Weighted cluster bounds for the t–J model on the chain at n = 1/3

Spin-½ electrons move on an infinite one-dimensional lattice, and the operators c are projected so that no site is doubly occupied. The bonds are j–(j+1). Each site has two bonds.

  H = Σ_bonds [−t T_ij + J(S_i·S_j − (1/4) n_i n_j)],

with T_ij = Σ_σ (c†_iσ c_jσ + h.c.), n_i = n_i↑ + n_i↓ and S_i the spin at i. Here t = 1 and J = 0.4. There are n = 1/3 electrons per site, and e is the ground-state energy per site. How well do clusters of 2 to 10 sites bound e from below?

Bounds are rounded outwards (lower ones down, upper ones up). Unless stated otherwise, gaps and percentages come from the printed numbers.

Single bonds. First write H as a sum of two-site operators h.
  1 per cell: h = −T_12 + 0.4 S_1·S_2 − 0.1 n_1 n_2. With N = 0 to 2 electrons the lowest levels are 0, −1 and −0.4.
A bond holds N = 2/3 on average, and the cheapest mixture has N = 0 and 1, with weights 1/3 and 2/3, so e ≥ 1/3 × (0) + 2/3 × (−1) ≥ −0.6667.

Upper bounds come from trial states. Uncorrelated sites, filled at random, have energy −1/90. A Fermi sea with one fixed spin direction on each site (a net spin of 0.17 per site) gives e ≤ −0.55132. Matrix-product states of bond dimension 16, 40 and 100 give e ≤ −0.56142, −0.56207 and −0.56217. A gap is the distance from a lower bound to −0.56217, relative to the energy −1/90 + 0.56217 ≈ 0.55106 gained over the uncorrelated sites.

Anderson's clusters. Averaging a ground state over the lattice's symmetries keeps its energy and gives equivalent terms equal means. So if a cluster operator h has the same total coefficient, for each type of term, as one cell of H − μ Σ n_i, then e − (1/3)μ = ⟨h⟩, which is at least the lowest level λ of h over all sectors of particle number and Sᶻ. Each bound has its own best μ, and a cluster's means refer to a mixture of the lowest states of h with the right density. The table gives the lower bound on e when each total is shared equally, and when the shares are optimized.
row | sites | bonds | largest sector | equal weights | optimized | gap | seconds
(a) | 0 1 2 | 2 | 6 | −0.70711 | −0.66667 | 19% | <0.1
(b) | 0 1 2 3 | 3 | 12 | −0.62273 | −0.60037 | 6.9% | <0.1
(c) | 0 1 2 3 4 | 4 | 30 | −0.61390 | −0.58950 | 5.0% | <0.1
(d) | 0 1 2 3 4 5 | 5 | 90 | −0.62128 | −0.58950 | 5.0% | 0.1
(e) | 0 1 2 3 4 5 6 | 6 | 210 | −0.59866 | −0.57754 | 2.8% | 0.2
(f) | 0 1 2 3 4 5 6 7 | 7 | 560 | −0.59423 | −0.57386 | 2.1% | 0.5
(g) | 0 1 2 3 4 5 6 7 8 | 8 | 1680 | −0.59722 | −0.57334 | 2.0% | 1
(h) | 0 1 2 3 4 5 6 7 8 9 | 9 | 4200 | −0.58826 | −0.57000 | 1.4% | 7
With equal weights (d) and (g) each lose to some smaller cluster. Optimized, (e) with 7 sites beats every equal-weight row.

Number the sites as listed, from 1. Row (b) has bonds 12 23 34. Its optimized weights, at μ = −1.12, round to
  h = −0.58(T_12 + T_34)/2 − 0.42 T_23 + 0.25(S_1·S_2 + S_3·S_4)/2 + 0.15 S_2·S_3 − 0.05(n_1 n_2 + n_3 n_4)/2 − 0.05 n_2 n_3 + 0.27(n_1 + n_4)/2 + 0.85(n_2 + n_3)/2.
With 0, 1, 2, … electrons the lowest levels are about 0.00, −0.227, −0.227, 0.07, 0.81. The proved minimum gives e ≥ −0.22720 − 1.12 × 1/3 ≥ −0.60054. A separate certificate, not shown, has less rounded coefficients, and its own minimum over all particle numbers gives −0.60037.

Row (c) has bonds 12 23 34 45. Its optimized weights, at μ = −1.295, round to
  h = −0.342(T_12 + T_45)/2 − 0.658(T_23 + T_34)/2 + 0.18(S_1·S_2 + S_4·S_5)/2 + 0.22(S_2·S_3 + S_3·S_4)/2 − 0.024(n_1 n_2 + n_4 n_5)/2 − 0.076(n_2 n_3 + n_3 n_4)/2 + 0.225(n_1 + n_5)/2 + 0.648(n_2 + n_4)/2 + 0.422 n_3.
The levels are about 0.00, −0.158, −0.158, −0.03, 0.29, 1.01. The proved minimum gives e ≥ −0.15791 − 1.295 × 1/3 ≥ −0.58958. A separate certificate with less rounded coefficients gives −0.58950.

Row (g) has bonds 12 23 34 45 56 67 78 89. In its certificate, at μ = −1.09, h is the sum over rows of the coefficient times the average of the operators.
operators | equal share | mean at equal shares (uncertified) | optimized coefficient, rounded
T_ij, total −1:
  T_12, T_89 | 1/4 | 0.57 | −0.06
  T_23, T_78 | 1/4 | 0.67 | −0.18
  T_34, T_67 | 1/4 | 0.49 | −0.33
  T_45, T_56 | 1/4 | 0.61 | −0.43
S_i·S_j, total 0.4:
  S_1·S_2, S_8·S_9 | 1/4 | −0.002 | 0.06
  S_2·S_3, S_7·S_8 | 1/4 | −0.02 | 0.09
  S_3·S_4, S_6·S_7 | 1/4 | −0.04 | 0.12
  S_4·S_5, S_5·S_6 | 1/4 | −0.02 | 0.13
n_i n_j, total −0.1:
  n_1 n_2, n_8 n_9 | 1/4 | 0.004 | 0.01
  n_2 n_3, n_7 n_8 | 1/4 | 0.04 | −0.01
  n_3 n_4, n_6 n_7 | 1/4 | 0.06 | −0.04
  n_4 n_5, n_5 n_6 | 1/4 | 0.04 | −0.06
n_i, total 1.09:
  n_1, n_9 | 2/9 | 0.20 | 0.02
  n_2, n_8 | 2/9 | 0.42 | 0.12
  n_3, n_7 | 2/9 | 0.35 | 0.28
  n_4, n_6 | 2/9 | 0.33 | 0.43
  n_5 | 1/9 | 0.40 | 0.24
The levels are about 0.00, −0.14, −0.197, −0.210, −0.207, −0.178, −0.10, 0.06, 0.35, 0.81. The proved minimum gives e ≥ −0.21017 − 1.09 × 1/3 ≥ −0.57351. A separate certificate with less rounded coefficients gives −0.57334. Equal weights let ⟨n_2⟩ exceed ⟨n_1⟩ by 0.22, and the optimum brings both to about 0.33.

Reweighting (g) gains 0.02388, or 68% of its gap at equal weights. By the unrounded bounds of separate runs, reweighting only n_i gives 50% of that gain, only n_i n_j gives 45%, only S_i·S_j gives 28% and only T_ij gives 18%. Reweighting all but n_i gives 75%, all but n_i n_j gives over 99%, all but S_i·S_j gives over 99% and all but T_ij gives 79%.

The gap 0.01117 of (g) splits among the terms of H by the difference of their uncertified means:
term | coefficient per site | mean in the bound | in the best trial state | part of the gap
T_ij | −1 | 0.5616 | 0.5501 | 0.0115
S_i·S_j | 0.4 | −0.02032 | −0.02025 | 0.00003
n_i n_j | −0.1 | 0.0366 | 0.0398 | −0.0003

Result: −0.57000 ≤ e ≤ −0.56217, a gap of 1.4%. The lower bound comes from row (h), by a separate certificate that is not shown. The best mean-field energy found, −0.55132, is too high by 0.01085 to 0.01868.